At which order in the interaction does each density-matrix bound fail? H₂SiPH, (6e, 5o)

The model geometry is planar Cs, with these bond lengths in Å: Si–P 2.07; Si–H1 1.49; Si–H2 1.49; P–H3 1.43. Angles: H1–Si–P 122°, H2–Si–P 127°, H3–P–Si 91°. Dihedral: H1–Si–P–H3 180°. H is the Coulomb Hamiltonian of 6 electrons in the 5 active orbitals of a ¹A′ CASSCF/def2-SVP solution, with 13 inner orbitals (11 a′, 2 a″) kept full. The orbitals listed are the canonical Hartree–Fock orbitals of this H. This finite model is defined by its integrals in double precision, and its lower bounds say nothing about the continuum.

Orbitals (Cs labels; main atomic weights):
1 (a′): σ(P–H3); H3 1s 34%, P 3p 30%, P 3s 29%
2 (a′): on P; P 3p 57%, P 3s 24%
3 (a″): π(Si–P); P 3p 61%, Si 3p 38%
4 (a″): π*(Si–P); Si 3p 59%, P 3p 39%
5 (a′): σ*(P–H3); H3 1s 47%, P 3p 44%

The determinant Φ with occupations |22200⟩ lies at −631.1711 hartree. E is H's lowest singlet eigenvalue, in millihartree (mEh) from there, and −E will be called the correlation energy. Now let F be Φ's Fock operator and H(λ) = F + λ(H − F), with integrals again in double precision. E(λ) is its lowest singlet eigenvalue minus ⟨Φ|H(λ)|Φ⟩. How do the lower bounds on E(λ)/λ² depend on λ?

Energy bounds are rounded outwards (lower ones down, upper ones up). The gaps and percentages that follow come from the printed numbers, and are rounded up where marked ≤.

⟨H⟩ is linear in the one- and two-electron density matrices (the moments), so its minimum under conditions that every state obeys is a lower bound, here certified in interval arithmetic. The minimizing moments are called the optimum. With annihilators a, occupations n = a†a and their total N, ⟨B†B⟩ ≥ 0 for any linear combination B of monomials aa (D), a†a† (Q) or a†a (G). For aaa (T1) or a†aa (T2), the three-electron terms cancel in ⟨B†B + BB†⟩ ≥ 0. The moments are spin-invariant, and obey the sum rules ⟨X(N − 6)⟩ = ⟨XS_z⟩ = 0 for X = 1 or a†a.

The orbital energies are −600, −425, −316, 79, 397 mEh. As λ → 0, E/λ² tends to the MP2 energy. In it, moving electrons i,j → a,b gives −c(x² + y² − xy)/Δ, with the repulsion integrals x = (i,a|j,b) and y = (i,b|j,a), the rise Δ in orbital energies, and c = 1, 2 or 4 orderings of the indices. The largest terms are:
3,3 → 4,4: (3,4|3,4) = 87, so −87²/790 = −9.6
1,1 → 5,5: (1,5|1,5) = 91, so −91²/1994 = −4.2
2,2 → 5,5: (2,5|2,5) = 80, so −80²/1644 = −3.9
1,2 → 5,5: (1,5|2,5) = 43, so −2×43²/1819 = −2.0
1,3 → 4,5: (1,4|3,5) = 15 and (1,5|3,4) = 25, so −4×(15² + 25² − 15×25)/1392 = −1.4
1,2 → 4,4: (1,4|2,4) = −19, so −2×19²/1183 = −0.6
1,1 → 4,4: (1,4|1,4) = 29, so −29²/1358 = −0.6
From unrounded integrals, all terms add up to −23.04 (uncertified).

Bounds on E/λ², from above by the numerically exact full-CI state Ψ, with each gap as a share of that correlation energy. Pauli caps each spin orbital at one electron, and – was not solved.
λ | weight of Φ | upper | D+Pauli | DQ | DG | DQG | DQG+T1 | DQG+T1+T2
1/32 | 0.99998 | −23.3321 | −12532 (53611%) | −40.74 (75%) | −26.67 (14%) | −24.263 (4.0%) | −23.4486 (0.50%) | –
1/16 | 0.99992 | −23.6335 | −6358 (26802%) | −41.13 (74%) | −27.05 (14%) | −24.575 (4.0%) | −23.7516 (0.50%) | –
1/8 | 0.9996 | −24.2619 | −3272 (13386%) | −41.95 (73%) | −27.84 (15%) | −25.224 (4.0%) | −24.3841 (0.50%) | −24.2620 (≤ 0.00042%)
1/4 | 0.9984 | −25.6311 | −1738 (6681%) | −43.71 (71%) | −29.58 (15%) | −26.648 (4.0%) | −25.7658 (0.53%) | −25.6312 (≤ 0.00040%)
1/2 | 0.9916 | −28.9281 | −1008 (3385%) | −47.78 (65%) | −33.88 (17%) | −30.137 (4.2%) | −29.1039 (0.61%) | −28.9284 (0.0010%)
1 | 0.935 | −39.1665 | −731 (1766%) | −59.7 (52%) | −48.17 (23%) | −41.29 (5.4%) | −39.568 (1.0%) | −39.1727 (0.016%)
2 | 0.316 | −87.284 | −566 (548%) | −185.3 (112%) | −119.1 (36%) | −92.81 (6.3%) | −89.211 (2.2%) | −87.517 (0.27%)
−1/2 | 0.9965 | −19.2126 | −1477 (7588%) | −35.10 (83%) | −21.78 (13%) | −20.027 (4.2%) | −19.3325 (0.62%) | −19.2127 (≤ 0.00053%)
−1 | 0.990 | −16.5125 | −826 (4902%) | −31.14 (89%) | −18.66 (13%) | −17.251 (4.5%) | −16.6568 (0.87%) | −16.5130 (0.0030%)
seconds at λ = 1 | – | – | 0.01 | 0.02 | 0.03 | 0.05 | 0.08 | 0.2

If a gap in E goes as λᵖ, then doubling λ multiplies the gap in E/λ² by 2ᵖ⁻².
conditions | λ | p
D+Pauli | 1/32 to 1/16 | 2 + log₂(6334.3665/12508.6679) = 1.0
DQ | 1/32 to 1/16 | 2 + log₂(17.4965/17.4079) = 2.0
DG | 1/32 to 1/16 | 2 + log₂(3.4165/3.3379) = 2.0
DQG | 1/32 to 1/16 | 2 + log₂(0.9415/0.9309) = 2.0
DQG+T1 | 1/32 to 1/16 | 2 + log₂(0.1181/0.1165) = 2.0
To judge by these couplings: D+Pauli fails already at first order; DQ, DG, DQG and DQG+T1 get the second-order (MP2) term wrong; DQG+T1+T2 is too tight to measure.

An eigenvalue is the least value of a condition's mean square over B with coefficients of norm 1. These are uncertified, like the moments below (– if above −10⁻⁵).
λ | 1/8 | 1/4 | 1/2 | 1 | 2 | −1/2 | −1
G at the DQ optimum | −0.0016 | −0.0067 | −0.031 | −0.16 | −0.99 | −0.016 | −0.049
T1 at the DQG optimum | −0.00002 | −0.00011 | −0.00062 | −0.0043 | −0.067 | −0.00020 | −0.00054
T2 at the DQG optimum | −0.00004 | −0.00016 | −0.00095 | −0.0072 | −0.094 | −0.00033 | −0.00099

At λ = 1/4, the DQ optimum violates G, for example on orbital 5 [σ*(P–H3)]. For B = a†₅↑a₅↓, B†B = (1−n₅↑)n₅↓ = n₅↓ − n₅↑n₅↓ has the rounded mean 0.0000 in Ψ, but −0.0006 in that optimum.

At λ = 1/4, the DQG optimum violates T1, for example on orbitals 1 [σ(P–H3)], 2 [on P], 3 [π(Si–P)], 4 [π*(Si–P)] and 5 [σ*(P–H3)]. Take B₁ = a₃↑a₂↑a₁↓ and B₂ = a₅↓a₄↑a₂↑ (braces are anticommutators).
rounded mean of | Ψ | DQG
{B₁†, B₁} = n₁↓n₂↑n₃↑ + (1−n₁↓)(1−n₂↑)(1−n₃↑) = 1 − n₁↓ − n₂↑ − n₃↑ + n₁↓n₂↑ + n₁↓n₃↑ + n₂↑n₃↑ | 0.998492 | 0.998525
{B₂†, B₂} = n₂↑n₄↑n₅↓ + (1−n₂↑)(1−n₄↑)(1−n₅↓) | 0.000034 | 0.000015
{B₁†, B₂} = −[n₂↑ + (1−n₂↑)]a†₁↓a†₃↑a₅↓a₄↑ = −a†₁↓a†₃↑a₅↓a₄↑ | −0.004820 | −0.006490
In the last column the cross term's size exceeds the Cauchy–Schwarz limit √(0.998525×0.000015) = 0.003870. For B = B₁ + 102B₂, ⟨B†B + BB†⟩ = 0.998525 + 10404×0.000015 − 204×0.006490 = −0.169375, against 0.368948 in Ψ.

At λ = 1/4, the DQG optimum violates T2, for example on orbitals 1 [σ(P–H3)], 3 [π(Si–P)], 4 [π*(Si–P)] and 5 [σ*(P–H3)]. Take B₁ = a†₁↓a₅↑a₃↓ and B₂ = a†₅↓a₅↑a₄↓.
rounded mean of | Ψ | DQG
{B₁†, B₁} = (1−n₁↓)n₃↓n₅↑ + n₁↓(1−n₃↓)(1−n₅↑) = n₁↓ − n₁↓n₃↓ − n₁↓n₅↑ + n₃↓n₅↑ | 0.001224 | 0.001240
{B₂†, B₂} = n₄↓n₅↑(1−n₅↓) + (1−n₄↓)(1−n₅↑)n₅↓ | 0.000071 | 0.000014
{B₁†, B₂} = [n₅↑ + (1−n₅↑)]a†₃↓a†₅↓a₄↓a₁↓ = a†₃↓a†₅↓a₄↓a₁↓ | −0.000209 | −0.000277
In the last column the cross term's size exceeds the Cauchy–Schwarz limit √(0.001240×0.000014) = 0.000132. For B = B₁ + 3B₂, ⟨B†B + BB†⟩ = 0.001240 + 9×0.000014 − 6×0.000277 = −0.000296, against 0.000609 in Ψ.

At λ = 2, the DQ optimum violates G, for example on orbitals 1 [σ(P–H3)], 3 [π(Si–P)] and 5 [σ*(P–H3)]. Take B₁ = a†₃↑a₁↓ and B₂ = a†₃↑a₅↓.
rounded mean of | Ψ | DQ
B₁†B₁ = n₁↓(1−n₃↑) = n₁↓ − n₁↓n₃↑ | 0.492 | 0.032
B₂†B₂ = (1−n₃↑)n₅↓ = n₅↓ − n₃↑n₅↓ | 0.097 | −0.023
B₁†B₂ = (1 − n₃↑)a†₁↓a₅↓ | −0.024 | 0.252
The last column's −0.023 for B₂ is already impossible, and the cross term makes it worse. For B = B₁ − B₂, ⟨B†B⟩ = 0.032 − 0.023 − 2×0.252 = −0.495, against 0.637 in Ψ.

At λ = −1, the DG optimum violates Q, for example on orbitals 1 [σ(P–H3)], 3 [π(Si–P)], 4 [π*(Si–P)] and 5 [σ*(P–H3)]. Take B₁ = a†₃↑a†₄↓ and B₂ = a†₁↑a†₅↓.
rounded mean of | Ψ | DG
B₁†B₁ = (1−n₃↑)(1−n₄↓) = 1 − n₃↑ − n₄↓ + n₃↑n₄↓ | 0.0003 | 0.0006
B₂†B₂ = (1−n₁↑)(1−n₅↓) = 1 − n₁↑ − n₅↓ + n₁↑n₅↓ | 0.0007 | 0.0001
B₁†B₂ = a₄↓a₃↑a†₁↑a†₅↓ = a†₁↑a†₅↓a₄↓a₃↑ | −0.0004 | −0.0010
In the last column the cross term's size exceeds the Cauchy–Schwarz limit √(0.0006×0.0001) = 0.0002. For B = B₁ + B₂, ⟨B†B⟩ = 0.0006 + 0.0001 − 2×0.0010 = −0.0013, against 0.0002 in Ψ.

The DQ gap is 2.3 times the DG gap with repulsion (λ = 1), and 6.8 times it with attraction (λ = −1).